Ground-state bootstrap of an anharmonic well in a magnetic field

A spinless particle of unit mass and charge moves in ℝ², with ħ = 1, in a uniform field B = 1 across the plane. H = ½(p − A)² + V, with A = ½B(−y, x) and
  V = 0.5x⁴ + 0.5y² + y⁴ + x²y + 0.25y.
Bound the ground energy E₀ on both sides.

Bounds, including those on V and trial energies, are rounded outwards (lower ones down, upper ones up). Widths, growth factors and percentages come from the printed numbers, and keep two significant digits.

Expanded,
  H = 0.5p_x² + 0.5p_y² − 0.5xp_y + 0.5yp_x + 0.5x⁴ + y⁴ + x²y + 0.125x² + 0.625y² + 0.25y.
Means are averaged over the symmetry x → −x with complex conjugation. The equations of motion are
  i[H, x] = p_x + 0.5y
  i[H, y] = p_y − 0.5x
  i[H, p_x] = 0.5p_y − 2x³ − 2xy − 0.25x
  i[H, p_y] = −0.5p_x − 4y³ − x² − 1.25y − 0.25
and stationarity gives
  O = x: ⟨p_x⟩ + 0.5⟨y⟩ = 0
  O = p_y: −0.5⟨p_x⟩ − 4⟨y³⟩ − ⟨x²⟩ − 1.25⟨y⟩ − 0.25 = 0
  O = xy: ⟨xp_y⟩ + ⟨yp_x⟩ − 0.5⟨x²⟩ + 0.5⟨y²⟩ = 0
  O = xp_x: ⟨p_x²⟩ + 0.5⟨xp_y⟩ + 0.5⟨yp_x⟩ − 2⟨x⁴⟩ − 2⟨x²y⟩ − 0.25⟨x²⟩ = 0
  O = yp_y: ⟨p_y²⟩ − 0.5⟨xp_y⟩ − 0.5⟨yp_x⟩ − 4⟨y⁴⟩ − ⟨x²y⟩ − 1.25⟨y²⟩ − 0.25⟨y⟩ = 0
No operator lowers the ground energy, so ⟨O†[H, O]⟩ ≥ 0:
  O = x − iy: −⟨xp_y⟩ + ⟨yp_x⟩ + 0.5⟨x²⟩ + 0.5⟨y²⟩ + 1 ≥ 0
  O = p_x + ip_y: −0.5⟨p_x²⟩ − 0.5⟨p_y²⟩ + 2⟨x³p_y⟩ − 4⟨y³p_x⟩ − ⟨x²p_x⟩ + 2⟨xyp_y⟩ + 0.25⟨xp_y⟩ − 1.25⟨yp_x⟩ − 0.25⟨p_x⟩ + 3⟨x²⟩ + 6⟨y²⟩ + ⟨y⟩ + 0.75 ≥ 0
  O = p_x − ip_y: 0.5⟨p_x²⟩ + 0.5⟨p_y²⟩ − 2⟨x³p_y⟩ + 4⟨y³p_x⟩ + ⟨x²p_x⟩ − 2⟨xyp_y⟩ − 0.25⟨xp_y⟩ + 1.25⟨yp_x⟩ + 0.25⟨p_x⟩ + 3⟨x²⟩ + 6⟨y²⟩ + ⟨y⟩ + 0.75 ≥ 0
  O = p_x − ix: −⟨p_x²⟩ + 0.5⟨xp_y⟩ − 0.5⟨yp_x⟩ − 2⟨x⁴⟩ − 2⟨x²y⟩ + 2.75⟨x²⟩ + ⟨y⟩ + 0.625 ≥ 0
  O = p_y − iy: −⟨p_y²⟩ + 0.5⟨xp_y⟩ − 0.5⟨yp_x⟩ − 4⟨y⁴⟩ − ⟨x²y⟩ + 4.75⟨y²⟩ − 0.25⟨y⟩ + 1.125 ≥ 0
Products of x and p are Weyl-ordered.

The lowest Landau level and V ≥ −0.075, which a sum of squares proves, give E₀ ≥ 0.425. With mixed moments, H equals 1.04 + v†Gv, where the positive pivots of G's Gaussian elimination show that it is a sum of squares:
  v = (ip_y, p_x, y², x², y, ix, 1), G = [0.5, 0.189, −0.199, 0.291, 0.76, −0.25, 0.021; 0.189, 0.5, 0, 0, 0.25, −0.491, 0; −0.199, 0, 1, 0, 0, 0.03, −0.322; 0.291, 0, 0, 0.5, 0.5, −0.044, −0.185; 0.76, 0.25, 0, 0.5, 1.269, −0.345, −0.074; −0.25, −0.491, 0.03, −0.044, −0.345, 0.495, −0.003; 0.021, 0, −0.322, −0.185, −0.074, −0.003, 0.211], pivots ≈ 0.50, 0.43, 0.91, 0.28, 0.0053, 0.0031, 0.020
So E₀ ≥ 1.04.

By themselves, squares O†O with O above weight 2 add nothing, since their leading terms can't cancel. They count in the rows that impose both ⟨O†O⟩ ≥ 0 and ⟨O†[H, O]⟩ ≥ 0. The weights are 1 for x and y and 2 for each momentum. The table has the least and greatest ⟨H⟩ that the constraints allow, for all O up to a weight, from exactly checked semidefinite duals. The width between them is relative to E₀ − min V ≈ 1.42.

constraints | free moments | lower | upper | width | seconds
squares only | 16 | 1.06 | none | — | 0.01
both, weight 2 | 13 | 1.06 | 1.90 | 0.59 | 0.04
both, weight 3 | 27 | 1.3410 | 1.383 | 0.030 | 0.09
both, weight 4 | 43 | 1.344768 | 1.34533 | 4.0×10⁻⁴ | 0.4
both, weight 5 | 70 | 1.34479180 | 1.3447933 | 1.1×10⁻⁶ | 1

A trial state with 46 oscillator states a mode gives E₀ ≤ 1.34479186. With constraints left out at weight 4, each bound's distance from the opposite end of the best interval, [1.34479180, 1.34479186], grows by the factor in brackets:

restriction | lower | upper
momenta appear in no product | 1.330 (×620) | 1.84 (×920)
no product of two momenta | 1.34459 (×8.5) | 1.34553 (×1.4)
no O above weight 2 mixes variables | 1.34424 (×23) | 1.3511 (×12)
⟨O†[H, O]⟩ ≥ 0 only to weight 3, stationarity kept | 1.3415 (×140) | 1.382 (×69)
⟨O†O⟩ only to weight 3 | 1.3428 (×83) | 1.358 (×25)

With ⟨H⟩ at most the trial state's energy, the constraints bound other means, beside uncertified values.

mean of | certified at weight 4 | an optimum with squares only
L = xp_y − yp_x | [0.03612, 0.03630] | 0.051
x² + y² | [0.66055, 0.66087] | 0.86
y | [−0.16870, −0.16850] | −0.17
x² − y² | [0.11213, 0.11246] | 0.22
(x² + y²)² | [0.83678, 0.83739] | 0.77

The trial states (x + iy)ᵐ exp(−(x² + y²)/4v) have energies
  m = 0: 0.25/v + 0.75v + 4.5v² ≤ 1.456 at v = 0.28
  m = 1: 0.5/v − 0.5 + 1.5v + 13.5v² ≤ 2.719 at v = 0.25
At B = 0, weight 4 and a trial state put the ground energy in [1.269989, 1.270020], so the diamagnetic shift is in [0.0747718, 0.0748029]. Keeping the zero-field state adds B²⟨x² + y²⟩/8 ≈ 0.0851, which is 14% above the shift's upper bound. In other fields, at weight 4:

B | E₀ | ⟨xp_y − yp_x⟩
0.5 | [1.28892, 1.28963] | [0.0178, 0.0184]
1.5 | [1.43487, 1.43532] | [0.0536, 0.0545]
2 | [1.55535, 1.55573] | [0.0714, 0.0723]